Three spinless fermions in a quartic double well, in one dimension

Three spinless fermions (ħ = m = 1) move in the continuum on the whole line, in the potential v(x) = 0.05x⁴ − 0.3x². They have the softened dipolar repulsion w(r) = 1/(r² + 1)^(3/2). E is the lowest level, and E′ the second level.

Bounds, including those on v, orbital energies and Onsager's cost, are rounded outwards (lower ones down, upper ones up). Tabulated gaps come from the printed numbers.

Cutting the line at ±5 with Neumann conditions can only lower E, and v ≥ 23.750 outside. With one, two or three particles out there, their repulsion dropped and the rest bounded as below, the energy is at least 0.138 + 23.750 = 23.888, −0.096 + 2 × 23.750 = 47.404 or 3 × 23.750 = 71.250. So a lower bound for |x| < 5 holds on the whole line, up to 23.888.

Inside the cuts, orbitals 1 to 5 have energies of at least −0.096, 0.159, 0.848, 1.606, 2.496. Dropping w gives E ≥ −0.096 + 0.159 + 0.848 = 0.911.

Onsager: w is positive definite, so the three particles with countercharges 0.8, 0.8 and 0.8 at −2, 0 and 2 have energy ≥ 0, self-terms included. In place of their repulsion, v gains 0.8w(|x + 2|) + 0.8w(|x|) + 0.8w(|x − 2|), at a cost of ½(3 + 0.8² + 0.8² + 0.8²)w(0) + 1.28w(2) + 0.64w(4) ≤ 2.584. The new levels inside the cuts give E ≥ 0.636 + 0.875 + 1.592 − 2.584 = 0.519, worse than dropping w.

A preliminary trial state gives E ≤ 1.28. Bazley's inequality w ≥ P[P(w + c)⁻¹P]⁻¹P − c holds for any projection P and shift c > 0. If P keeps the orbital products with energy under the cutoff 1.28 + 3c, all others stay at or above 1.28, and a finite matrix gives the bound. Projected singly, the pairs in the orbitals (1,2,3), even or odd under exchange, would trade means for harmonic means:
pair | number | ⟨w⟩ | 1/⟨1/(w + 0.3)⟩ − 0.3
(1,2) odd | 1 | 0.301 − 0.219 ≈ 0.082 | 0.064
(1,3) odd | 1 | 0.294 − 0.141 ≈ 0.153 | 0.116
(2,3) odd | 1 | 0.266 − 0.117 ≈ 0.149 | 0.100
First order is about 0.911 + 0.082 + 0.153 + 0.149 ≈ 1.295. The cutoff 2.18 keeps two states and gives 1.224. The best trial state's main configurations in the first eight orbitals have these uncertified weights.
orbitals | energy | in that matrix's lowest state | in the best trial state
(1,2,3) | −0.096 + 0.159 + 0.848 = 0.911 | 1.0000 | 0.9909
(1,3,4) | −0.096 + 0.848 + 1.606 = 2.358 | left out | 0.0065
(1,2,5) | −0.096 + 0.159 + 2.496 = 2.559 | left out | 0.0011
(2,3,5) | 0.159 + 0.848 + 2.496 = 3.503 | left out | 0.0005
(1,4,5) | −0.096 + 1.606 + 2.496 = 4.006 | left out | 0.0004
all others | – | under 0.0005 | 0.0006

Rayleigh–Ritz with walls at ±5 gives upper bounds, and gaps are relative to w's effect, 0.368.
c | cutoff | Neumann states | lower | upper | gap | time
0.3 | 2.18 | 2 | 1.224 | 1.297 | 20% | 40 ms
0.7 | 3.38 | 6 | 1.257 | 1.285 | 7.6% | 40 ms
1.5 | 5.78 | 19 | 1.2745 | 1.2802 | 1.5% | 40 ms
3 | 10.28 | 64 | 1.27811 | 1.27877 | 0.18% | 50 ms
7 | 22.28 | 339 | 1.278574 | 1.278597 | 0.0063% | 0.11 s
15 | 46.28 | 1587 | 1.2785879 | 1.2785911 | 0.00087% | 1.8 s
At the fixed cutoff 22.28, c = 0.35 gives 1.278382, c = 3.5 gives 1.278555, c = 7 gives 1.278574 and c = 7.7 gives only the omitted states' 22.28 − 3 × 7.7 = −0.82. Altogether 1.2785879 ≤ E ≤ 1.2785911. Even without w, the enclosures of the orbital energies would leave a gap of 2.3×10⁻⁶.

The same method encloses the other states.
state | bound without w (inside the cuts) | main orbitals and weight | lower | upper | minus E
second level | 1.669 | (1,2,4), 99% | 2.0766313 | 2.0766393 | [0.7980402, 0.7980514]
third level | 2.358 | (1,3,4), 97% | 2.8090474 | 2.8090559 | [1.5304563, 1.5304680]

Other repulsions give:
w | E | E′ − E
0.1/(r² + 1)^(3/2) | [0.95052, 0.95053] | [0.76239, 0.76241]
0.25/(r² + 1)^(3/2) | [1.00717, 1.00719] | [0.76858, 0.76862]
0.5/(r² + 1)^(3/2) | [1.09978, 1.09979] | [0.77866, 0.77870]
1.5/(r² + 1)^(3/2) | [1.44952, 1.44957] | [0.81644, 0.81656]